Where Temple's bound loses for ¹Σ⁺, ³Σ⁺ and ³Π in Li₂He⁶⁺ (line, R = 1.5 bohr)

Two electrons move in the continuum around fixed nuclei: Li(1), Li(2) and He lie on a line in that order, with spacing R, where R = 1.5. In atomic units Ĥ = h₁ + h₂ + 1/r₁₂, with h = −∇²/2 − 3/r_Li(1) − 3/r_Li(2) − 2/r_He. Energies omit the nuclear repulsion, 6/1.5 + 9/1.5 + 6/3 = 12. The point group is C∞v, of whose rotations about the z axis only multiples of 45° are used to sort the states. In each of the sectors ¹Σ⁺ (totally symmetric), ³Σ⁺ and ³Π (transforming like x), the levels are E₀ ≤ E₁ ≤ …, with each multiplet counted once. How is a trial function's residual spread over kinetic energy, and what does weighting it gain?

Bounds are rounded outwards (lower ones and ρ down, upper ones up), and gaps and percentages come from the printed numbers. Gaps, w and w·m are rounded up, and shares of ‖r‖² down.

Certified lower bounds on the levels of h include −7.927 (1σ), −7.074 (2σ), −4.985 (3σ), −3.948 (1π) and −3.068 (2π). Their sums bound the levels of Ĥ, as the repulsion is positive. Bazley's projection, 1/r₁₂ ≥ (Q r₁₂ Q)⁻¹ with Q spanned by the pairs of 30 orbitals, restores part of it:

sector | some low configurations without repulsion | Bazley's E₀ ≥ | Bazley's E₁ ≥
¹Σ⁺ | (1σ)² −15.854, 1σ 2σ −15.001, (2σ)² −14.148 | −14.658 | −13.791
³Σ⁺ | 1σ 2σ −15.001, 1σ 3σ −12.912, 2σ 3σ −12.059 | −14.329 | −12.288
³Π | 1σ 1π −11.875, 2σ 1π −11.022, 1σ 2π −10.995 | −11.136 | −10.456

For a normalized ψ of K symmetrized correlated Gaussians, λ = ⟨Ĥ⟩ is an upper bound and r = (Ĥ − λ)ψ is the residual. If λ < ρ ≤ E₁, then (Ĥ − E₀)(Ĥ − ρ) ≥ 0, which gives Temple's E₀ ≥ λ − ‖r‖²/(ρ − λ). Even with half its kinetic energy, h is certified to stay above −14.1. So with T the electrons' kinetic energy and any s > 0, Ĥ + c ≥ (T + s)/2 for c = 28.2 + s/2. Dividing the product by Ĥ + c discounts the residual's short wavelengths, and gives the weighted bound E₀ ≥ λ − μ(ρ + c)/(ρ − λ) for a certified μ ≥ 2⟨r|(T + s)⁻¹|r⟩. Both norms are rounded up far enough to cover the rounding of λ.

Both norms come from m(t) = ⟨r|exp(−tT)|r⟩, in which kinetic energies above about 1/t are damped: ‖r‖² = m(0), and μ must be at least 2∫exp(−st)m(t)dt over t > 0. That integrand is convex, so trapezoids overestimate it, and any μ ≥ Σ w·m will do. The weight w is exp(−st) times the lengths of the intervals beside t, with 2/s for the unbounded one. Each sector's first table has m for several bases, and that sum for the largest, all rounded up. Its second compares some smaller bases' gaps with their error, estimated by the height δ of their λ above the best one.

¹Σ⁺ has ρ = −13.791, s = 5 and c = 30.7:

t | m, K = 16 | m, K = 64 | m, K = 256 | w | w·m
0 | 18.9 | 3.95 | 0.610 | 1.00×10⁻⁶ | 6.10×10⁻⁷
1×10⁻⁶ | not computed | not computed | 0.0654 | 5.00×10⁻⁶ | 3.27×10⁻⁷
5×10⁻⁶ | not computed | not computed | 0.0212 | 1.90×10⁻⁵ | 4.03×10⁻⁷
2×10⁻⁵ | not computed | 0.889 | 0.00765 | 9.50×10⁻⁵ | 7.27×10⁻⁷
0.0001 | 9.62 | 0.327 | 0.00225 | 0.000480 | 1.08×10⁻⁶
0.0005 | 4.16 | 0.115 | 0.000647 | 0.00190 | 1.23×10⁻⁶
0.002 | 1.33 | 0.0380 | 0.000227 | 0.00941 | 2.14×10⁻⁶
0.01 | 0.321 | 0.00867 | 5.70×10⁻⁵ | 0.0457 | 2.61×10⁻⁶
0.05 | 0.0675 | 0.00147 | 8.72×10⁻⁶ | 0.148 | 1.30×10⁻⁶
0.2 | 0.0114 | 0.000181 | 9.40×10⁻⁷ | 0.203 | 1.91×10⁻⁷

The sum is at most 1.07×10⁻⁵. With μ = 1.07×10⁻⁵ and λ = −14.609666 the gap is 1.07×10⁻⁵·16.909/0.818666 ≤ 0.000222, against Temple's 0.610/0.818666 ≤ 0.746. So E₀ ∈ [−14.609888, −14.609666].

K | λ | δ | ‖r‖² | μ | Temple gap/δ | weighted gap/δ
4 | −14.279 | 0.331 | 42.2 | 0.590 | 261 | 62
8 | −14.511 | 0.0987 | 29.7 | 0.171 | 418 | 41
16 | −14.582 | 0.0277 | 18.9 | 0.0541 | 863 | 42

³Σ⁺ has ρ = −12.288, s = 5 and c = 30.7:

t | m, K = 16 | m, K = 64 | m, K = 256 | w | w·m
0 | 14.2 | 2.92 | 0.459 | 1.00×10⁻⁶ | 4.59×10⁻⁷
1×10⁻⁶ | not computed | not computed | 0.0261 | 5.00×10⁻⁶ | 1.31×10⁻⁷
5×10⁻⁶ | not computed | not computed | 0.00826 | 1.90×10⁻⁵ | 1.57×10⁻⁷
2×10⁻⁵ | not computed | 0.261 | 0.00289 | 9.50×10⁻⁵ | 2.75×10⁻⁷
0.0001 | 4.67 | 0.0926 | 0.000964 | 0.000480 | 4.63×10⁻⁷
0.0005 | 1.37 | 0.0329 | 0.000341 | 0.00190 | 6.48×10⁻⁷
0.002 | 0.470 | 0.0108 | 0.000127 | 0.00941 | 1.20×10⁻⁶
0.01 | 0.119 | 0.00274 | 2.80×10⁻⁵ | 0.0457 | 1.28×10⁻⁶
0.05 | 0.0236 | 0.000499 | 3.63×10⁻⁶ | 0.148 | 5.38×10⁻⁷
0.2 | 0.00245 | 5.22×10⁻⁵ | 3.58×10⁻⁷ | 0.203 | 7.27×10⁻⁸

The sum is at most 5.23×10⁻⁶. With μ = 5.23×10⁻⁶ and λ = −14.3165994 the gap is 5.23×10⁻⁶·18.412/2.0285994 ≤ 0.0000475, against Temple's 0.459/2.0285994 ≤ 0.227. So E₀ ∈ [−14.3166469, −14.3165994].

K | λ | δ | ‖r‖² | μ | Temple gap/δ | weighted gap/δ
4 | −14.115 | 0.202 | 40.1 | 0.371 | 109 | 19
8 | −14.272 | 0.0446 | 22.3 | 0.0745 | 252 | 16
16 | −14.306 | 0.0106 | 14.2 | 0.0202 | 664 | 17
32 | −14.3147 | 0.00190 | 6.45 | 0.00431 | 1675 | 21
64 | −14.31640 | 0.000199 | 2.92 | 0.000502 | 7234 | 23

³Π has ρ = −10.456, s = 10 and c = 33.2 (its Gaussians also reach ³Φ, which Bazley's bound puts above −9.947):

t | m, K = 16 | m, K = 64 | m, K = 256 | w | w·m
0 | 8.26 | 2.69 | 0.516 | 5.00×10⁻⁶ | 2.58×10⁻⁶
5×10⁻⁶ | not computed | not computed | 0.0533 | 2.00×10⁻⁵ | 1.07×10⁻⁶
2×10⁻⁵ | not computed | 0.818 | 0.0215 | 9.50×10⁻⁵ | 2.05×10⁻⁶
0.0001 | not computed | 0.286 | 0.00747 | 0.000480 | 3.59×10⁻⁶
0.0005 | 1.61 | 0.0923 | 0.00291 | 0.00190 | 5.53×10⁻⁶
0.002 | 0.698 | 0.0313 | 0.00129 | 0.00932 | 1.21×10⁻⁵
0.01 | 0.248 | 0.00961 | 0.000408 | 0.0435 | 1.78×10⁻⁵
0.05 | 0.0567 | 0.00211 | 8.73×10⁻⁵ | 0.116 | 1.02×10⁻⁵
0.2 | 0.00860 | 0.000328 | 1.22×10⁻⁵ | 0.0474 | 5.79×10⁻⁷

The sum is at most 5.55×10⁻⁵. With μ = 5.55×10⁻⁵ and λ = −11.12048 the gap is 5.55×10⁻⁵·22.744/0.66448 ≤ 0.00190, against Temple's 0.516/0.66448 ≤ 0.777. So E₀ ∈ [−11.12238, −11.12048].

K | λ | δ | ‖r‖² | μ | Temple gap/δ | weighted gap/δ
2 | −10.768 | 0.352 | 22.5 | 0.316 | 205 | 65
4 | −10.937 | 0.183 | 15.5 | 0.147 | 176 | 38
8 | −11.052 | 0.0685 | 13.1 | 0.0833 | 321 | 46
16 | −11.100 | 0.0205 | 8.26 | 0.0316 | 626 | 54

At most 2.72 m(t) of ‖r‖² can lie at kinetic energies T < 1/t, so the rest lies higher. That share is shown for the largest basis, using a lower bound on its ‖r‖². The table also gives the factors by which the error and the two norms fall as K grows, and the enclosure's width relative to the ionization energy (the ion's ground energy, from a separate trial function, less this level's upper bound: −7.923 + 14.609 = 6.686 for ¹Σ⁺, −7.923 + 14.316 = 6.393 for ³Σ⁺, −7.923 + 11.120 = 3.197 for ³Π).

sector | share of ‖r‖² | K | δ falls by | μ by | ‖r‖² by | width | seconds for the largest basis
¹Σ⁺ | 1 − 2.72·0.0654/0.609 ≥ 70% at T > 1000000 | 4 → 16 | 12 | 11 | 2.2 | 0.0033% | 45
³Σ⁺ | 1 − 2.72·0.0261/0.458 ≥ 84% at T > 1000000 | 16 → 64 | 53 | 40 | 4.9 | 0.00074% | 41
³Π | 1 − 2.72·0.0533/0.515 ≥ 71% at T > 200000 | 4 → 16 | 8.9 | 4.7 | 1.9 | 0.059% | 63